Bose–Hubbard model on the square lattice with diagonals at fixed chemical potential: moment bootstrap

Each site of the infinite square lattice with diagonals (both diagonals of every square are bonds) holds any number of bosons, n = b†b. A site has 4 side bonds and 4 diagonal bonds.
H = −Σ_side (b_i†b_j + h.c.) − 3 Σ_diagonal (b_i†b_j + h.c.) + 50 Σ n_i(n_i − 1) − 4 Σ n_i.
Bound e, the lowest energy per site over all particle numbers.

Bounds and proved ranges are rounded outwards (lower ends down, upper ends up). Gaps come from the rounded bounds.

For a first lower bound, dropping (b_i − b_j)†(b_i − b_j) ≥ 0 from every bond leaves 50n(n − 1) − 20n on each site. For n = 0, 1, 2, … this convex function starts 0, −20, 60, 240, so e ≥ −20.

Trial states give the upper bounds −7.15 from a mean-field product with ⟨n⟩ = 0.66 and |⟨b⟩| = 0.59; −7.24 from a product of clusters of 4 and 2 sites.

The bootstrap works with the moments of a large periodic lattice's ground state, which stays a ground state when averaged over the space group, complex conjugation and the global phase. Let 1 be a neighbour of site 0 across a side bond and 2 be a neighbour across a diagonal bond, and average over the choices. Then
e = −4⟨n⟩ + 50⟨b†²b²⟩ − 4⟨b₀†b₁⟩ − 12⟨b₀†b₂⟩.
Minimizing this under constraints that the ground state obeys gives a lower bound. For any operators O, the matrix ⟨O†O′⟩ is positive (positivity), and ⟨[H, O]⟩ = 0 (stationarity). As no O can lower the energy, the matrix G(O, O′) = ½⟨O†[H, O′] + O′†[H, O]⟩ is positive too (stability). For example,
G(b, b) = 4⟨n⟩ − 100⟨b†²b²⟩ + 4⟨b₀†b₁⟩ + 12⟨b₀†b₂⟩
G(b†, b†) = −4 + 196⟨n⟩ + 100⟨b†²b²⟩ − 4⟨b₀†b₁⟩ − 12⟨b₀†b₂⟩
G(n, n) = 4⟨b₀†b₁⟩ + 12⟨b₀†b₂⟩
G(b², b²) = −92⟨b†²b²⟩ − 200⟨b†³b³⟩ + 8⟨b₀†²b₀b₁⟩ + 24⟨b₀†²b₀b₂⟩
G(b†b², b†b²) = −96⟨b†²b²⟩ − 296⟨b†³b³⟩ − 100⟨b†⁴b⁴⟩ + 8⟨b₀†²b₀b₁⟩ + 24⟨b₀†²b₀b₂⟩ + 4⟨b₀†³b₀²b₁⟩ + 12⟨b₀†³b₀²b₂⟩
G(b†², b†²) = 184 + 1568⟨n⟩ + 1292⟨b†²b²⟩ + 200⟨b†³b³⟩ − 16⟨b₀†b₁⟩ − 48⟨b₀†b₂⟩ − 8⟨b₀†²b₀b₁⟩ − 24⟨b₀†²b₀b₂⟩
G(b, b†b²) = −96⟨b†²b²⟩ − 100⟨b†³b³⟩ + 4⟨b₀†²b₀b₁⟩ + 12⟨b₀†²b₀b₂⟩

The first rung is positivity for the operators 1, b₀², b₀³, and b, b† and n on site 0 and its 8 neighbours. Later rungs add stationarity and stability, which grow with the moments in use, and these groups of operators with their adjoints (not counting any that the first rung has):
hops (16 operators): b_i†b_j, n_j on bonds at site 0
far (32 operators): b within two steps
cubics (82 operators): b_i, n_i b_i, n_i b_j, b_i†b_j² on the hops' bonds
pairs (33 operators): b_i², b_i b_j there
quartics (49 operators): b_i†²b_i², b_i†²b_i b_j, n_i n_j there
integers: ⟨O†(n₀ − m)(n₀ − m − 1)O′⟩ is positive, for m = 0…3 and O of degree 2 or less
Each dual certificate is checked in interval arithmetic. Its residual is controlled by a priori bounds ⟨b†ᵏbᵏ⟩ ≤ 1.2, 0.25, 0.095, 0.038, … for k = 1, 2, …, which follow from G(bᵏ, bᵏ) ≥ 0.

Each row keeps the earlier constraints. Where there was a choice, the first column shows the gap that each candidate would leave, and the best was taken. Gaps to −7.24 are relative to the size of the best trial state's hopping energy, which is 5.67.
gap if added | added | moments | largest matrix | e ≥ | gap | seconds (other candidates excluded)
– | first rung | 13 | 10 | −20.01 | 225% | 0.04
– | stationarity and stability | 22 | 10 | −20.01 | 225% | 0.03
hops 80%, far 225%, cubics 20%, pairs 225%, quartics 225%, integers 223%* | cubics | 134 | 50 | −8.35 | 20% | 0.1
hops 19%, far 18%, pairs 19%, quartics 19%, integers 17% | integers | 209 | 50 | −8.23 | 17% | 0.3
hops 17%, far 15%, pairs 17%, quartics 17% | far | 285 | 66 | −8.09 | 15% | 0.7
hops 15%, pairs 15%, quartics 14% | quartics | 365 | 66 | −8.06 | 14% | 0.8
hops 11%, pairs 14% | hops | 1524 | 75 | −7.89 | 11% | 16
– | pairs | 1524 | 75 | −7.88 | 11% | 16
The last rung has 128 stationarity equations. Its gap is 43% without stability, 15%* without quartics, 14% without cubics, 14% without hops, 13% without far, 12% without integers and still 11% without pairs or without stationarity. An asterisk means that the solver stalled short of the optimum, and the entry is the best that was certified with those constraints or some of them.

Some optimal moments of the first and last rungs follow. They are uncertified, and quantities at an optimum use their unrounded values. Extremizing a moment on the last rung, with the energy held below the best trial state's, proves a range for it. A dash marks a first-rung moment that isn't in e, or a range that wasn't calculated.
moment | first rung | last rung | proved range
⟨n⟩ | 1.00 | 0.68 | 0.58 to 0.83
⟨b†²b²⟩ | 0.000 | 0.023 | 0.014 to 0.029
⟨b₀†b₁⟩ | 1.00 | 0.36 | 0.15 to 0.41
⟨b₀†b₂⟩ | 1.000 | 0.405 | –
⟨n₀n₁⟩ | – | 0.454 | –
⟨b†³b³⟩ | – | 0.0003 | –
At the last optimum, G(b, b†b²)² ≤ G(b, b) G(b†b², b†b²) reads 0.979² ≤ 6.71 × 0.286. The density is strictly between 0 and 1, which excludes a Mott insulator of integer filling. Maximizing e under the same constraints, with no trial state, gives e ≤ −4.41. In all, −7.88 ≤ e ≤ −7.24. Fitted to the last rung's moments, the operator A ≈ b₀ + 5.29n₀b₀ − 0.15 Σ_side b_j − 0.33 Σ_diagonal b_j + 0.039n₀ Σ_side b_j + 0.0055n₀ Σ_diagonal b_j − 0.13 Σ_side n_j b_j − 0.14 Σ_diagonal n_j b_j has ⟨A†A⟩ = 0.0020 before rounding, against 0.68 for its first term alone, so its square is a nearly tight constraint.

With stationarity, stability, cubics, integers and far added, at other chemical potentials:
coefficient of Σ n | e ≥ | trial state's e | ⟨n⟩
−29 | −30.19 | −29.77 | 0.937 to 1.013
−54 | −55.24 | −54.77 | 0.990 to 1.056